Delsarte–Yudin bounds for 26 pure states on ℂP⁴ with the Riesz repulsion 1/√r

N = 26 pure states of a system with 5 levels act as classical particles. Unit vectors x and y have the distance r = √(1 − |⟨x,y⟩|²). The energy E sums 1/√r over all 325 pairs, and E₀ is its minimum.

Bounds are rounded outwards (lower ones down, upper ones up). Gaps come from the printed bounds, and shares of the gap are rounded so that they add up.

With t = |⟨x,y⟩|², a pair has f(t) = 1/(1 − t)^(1/4). The zonal polynomials of ℂP⁴ are P₁ = (5t − 1)/4, P₂ = (21t² − 12t + 1)/10, P₃ = (84t³ − 84t² + 21t − 1)/20, P₄ = (330t⁴ − 480t³ + 216t² − 32t + 1)/35, … By the addition theorem, each structure factor S_k = 1 + (1/13) Σ_pairs P_k(t) is a sum of squares. For h = Σ c_k P_k,
E = 338 c₀ − 13 h(1) + Σ_pairs (f − h) + 13 Σ_(k≥1) c_k S_k,
so E₀ ≥ 338 c₀ − 13 h(1) if h ≤ f and c₁, c₂, … ≥ 0.

Where should h touch f? The uniform moments are ⟨t^j⟩ = 1/5, 1/15, 1/35, … If S₁ to S_m vanished, a particle's 25 partners would have Σ t^j = 26⟨t^j⟩ − 1 = 21/5, 11/15, −9/35, … up to j = m. Rule m, the Gauss or Radau quadrature for these sums, puts w partners at each root t of a polynomial. As f's derivatives are nonnegative, its Hermite interpolant there is an h ≤ f. Each has c_k ≥ 0, and proves E₀ ≥ 13 Σ w f. The last column is the rule's own 1 + Σ w P_(m+1)(t), which no real configuration can make negative. All entries are calculated from the unrounded t and w.
m | polynomial | t (w) | f(t) | lower bound | S_(m+1)
1 | 125t − 21 | 0.168 (25) | 1.047 | 340.2926 | −0.058
2 | t(63t − 11) | 0 (0.95), 0.175 (24.05) | 1.000, 1.049 | 340.3671 | 1.6
At m = 3, 21t² + 288t − 49 has a root outside (0, 1). Rule 2 has S₄ = 0.85, S₅ = 0.91, S₆ = 1.1, S₇ = 0.92, S₈ = 1.0, and nothing negative up to k = 14, so by duality those degrees add nothing.

For an explicit h of degree 2, round the nodes to 0, 0.17, 0.17 (doubled where h is tangent). Calculated unrounded and shown to 6 decimals, f's divided differences are
order 0: 1, 1.047684, 1.047684
order 1: 0.280496, 0.315568
order 2: 0.206301
h = 1 + 0.280496t + 0.206301t(t − 0.17)
= 1 + 0.245425t + 0.206301t²
= 1.062838 + 0.290649 P₁ + 0.098238 P₂.
Here f − h = t(t − 0.17)² f⁽³⁾(ξ)/6 ≥ 0, h(1) = 1.45173 and E₀ ≥ 340.366.

The best of 1000 numerical descents has, numerically, 4 kinds of site (10 + 10 + 5 + 1), with t from 0.004 to 0.209. Its verified energy gives 340.3671 ≤ E₀ ≤ 340.3800. Random positions average 346.667, so the correlation energy (the amount that the upper bound saves) is 6.287. Relative to the correlation energy, the gap is 1.4% at degree 1 and 0.21% at 2.

Of the remaining gap of 0.0129, Σ (f − h) supplies 46.7% (all shares are uncertified, and from unrounded values). Here the trial's pairs are assigned to the relaxed optimum's nearest shell in t:
r | partners, relaxed | partners, trial | share of gap
0.909 | 24.1 | 23.85 | 35.6%
1.000 | 0.95 | 1.15 | 11.1%
The S_k supply 53.3%. Forbidding P_k at degree 2 adds the last column to the relative gap. A 0 means zero within the solvers' tolerance.
k | c_k | relaxed S_k | trial S_k | share of gap | loss
1 | 0.291 | 0 | 3.3×10⁻⁶ | 0.1% | 244%
2 | 0.0991 | 0 | 0.0053 | 53.2% | 1.2%

No slack term can exceed the gap, so a ground state has every r ≥ 0.71 (by interval bounds on the last f − h; the trial's least is 0.889) and S₁ ≤ 0.0129/(13c₁) ≤ 0.0035.